Sharing the field among bonds: the XYZ model in a field on a triangle

Each site has a spin ½ with Pauli matrices X, Y, Z, and a string is a product of these. Enclose the lowest eigenvalue E₀ of
  (a) H = −8X₁X₂ + Z₁Z₂ − 7X₁X₃ + Y₁Y₃ + 2Z₁Z₃ − 9X₂X₃ − Y₂Y₃ − 6Z₁ − 6Z₂ − 6Z₃
  (b) H = −2X₁X₂ + Y₁Y₂ + 2Z₁Z₂ − 2X₁X₃ + Y₁Y₃ + 2Z₁Z₃ − 2X₂X₃ + Y₂Y₃ + 2Z₂Z₃ − 4Z₁ − 4Z₂ − 4Z₃
  (c) H = −2X₁X₂ − Y₁Y₂ − 2X₁X₃ − Y₁Y₃ − 5X₂X₃ − 2Y₂Y₃ − 8Z₁ − 4Z₂ − 4Z₃
  (d) H = −4X₁X₂ − Y₁Y₂ − 8X₁X₃ − 2Y₁Y₃ − 4X₂X₃ − Y₂Y₃ − 6Z₁ − 4Z₂ − 6Z₃

Bounds are rounded outwards (lower ones down, upper ones up). Percentages come from the rounded numbers as printed.

(a) Giving each term its own lowest eigenvalue, E₀ ≥ −47. On one bond, ZZ = q = ±1 is conserved, so YY = −qXX and the second Z is q times the first. That leaves two anticommuting strings, so xXX + yYY + zZZ with fields −b and −b′ has the lowest level qz − √((x − qy)² + (b + qb′)²), listed below for q = 1 and then −1. Each site's field may be divided among its bonds so as to raise the total. Split H into the left sides of
  −8X₁X₂ + Z₁Z₂ − 3Z₁ − 3Z₂ ≥ min(1 − √(8² + 6²), −1 − √(8² + 0²)) = −9
  −7X₁X₃ + Y₁Y₃ + 2Z₁Z₃ − 3Z₁ − 3Z₃ ≥ min(2 − √(8² + 6²), −2 − √(6² + 0²)) = −8
  −9X₂X₃ − Y₂Y₃ − 3Z₂ − 3Z₃ ≥ min(−√(8² + 6²), −√(10² + 0²)) = −10
So E₀ ≥ −27.

Both values of q tie on every bond, as these fields are tuned to make a product state exact. With ⟨Z⟩ = 1/3 and ⟨X⟩ = 2√2/3 on every site, ⟨H⟩ = −24·(8/9) + 3·(1/9) − 18·(1/3) = −27. The bounds meet, so E₀ = −27.

(b) Term by term, E₀ ≥ −27. Split H into the left sides of
  −2X₁X₂ + Y₁Y₂ + 2Z₁Z₂ − 2Z₁ − 2Z₂ ≥ min(2 − √(3² + 4²), −2 − √(1² + 0²)) = −3
  −2X₁X₃ + Y₁Y₃ + 2Z₁Z₃ − 2Z₁ − 2Z₃ ≥ −3
  −2X₂X₃ + Y₂Y₃ + 2Z₂Z₃ − 2Z₂ − 2Z₃ ≥ −3
So E₀ ≥ −9.

With ⟨Z⟩ = 1/2 and ⟨X⟩ = √3/2 on every site, ⟨H⟩ = −6·(3/4) + 6·(1/4) − 12·(1/2) = −9. The bounds meet, so E₀ = −9.

(c) Term by term, E₀ ≥ −29. Split H into the left sides of
  −2X₁X₂ − Y₁Y₂ − 4Z₁ − (1/2)Z₂ ≥ min(−√(1² + (9/2)²), −√(3² + (7/2)²)) = −√85/2
  −2X₁X₃ − Y₁Y₃ − 4Z₁ − (1/2)Z₃ ≥ −√85/2
  −5X₂X₃ − 2Y₂Y₃ − (7/2)Z₂ − (7/2)Z₃ ≥ min(−√(3² + 7²), −√(7² + 0²)) = −√58
So E₀ ≥ −√58 − √85 ≥ −16.8354.

For an upper bound, take the state (unnormalized, with Z = 1 on ↑):
  7|↑↑↑⟩ + |↑↓↓⟩ + |↓↑↓⟩ + |↓↓↑⟩ on sites 1, 2 and 3, with ⟨Z₁⟩ = ⟨Z₂⟩ = ⟨Z₃⟩ = 12/13, ⟨X₁X₂⟩ = ⟨X₁X₃⟩ = ⟨X₂X₃⟩ = 4/13, ⟨Y₁Y₂⟩ = ⟨Y₁Y₃⟩ = ⟨Y₂Y₃⟩ = −3/13
This gives ⟨H⟩ = −2·(4/13) + 3/13 − 2·(4/13) + 3/13 − 5·(4/13) − 2·(−3/13) − 8·(12/13) − 4·(12/13) − 4·(12/13) = −216/13 ≤ −16.6153.

Hence −16.8354 ≤ E₀ ≤ −16.6153, a gap of 1.3% of the trial energy's depth below the spectrum's mean (at 0). Numerically (uncertified) E₀ ≈ −16.8167, so the upper bound has 92% of the slack.

(d) Term by term, E₀ ≥ −36. Split H into the left sides of
  −4X₁X₂ − Y₁Y₂ − 2Z₁ − 2Z₂ ≥ min(−√(3² + 4²), −√(5² + 0²)) = −5
  −8X₁X₃ − 2Y₁Y₃ − 4Z₁ − 4Z₃ ≥ min(−√(6² + 8²), −√(10² + 0²)) = −10
  −4X₂X₃ − Y₂Y₃ − 2Z₂ − 2Z₃ ≥ −5
So E₀ ≥ −20.

With ⟨Z⟩ = 1/2 and ⟨X⟩ = √3/2 on every site, ⟨H⟩ = −16·(3/4) − 16·(1/2) = −20. The bounds meet, so E₀ = −20.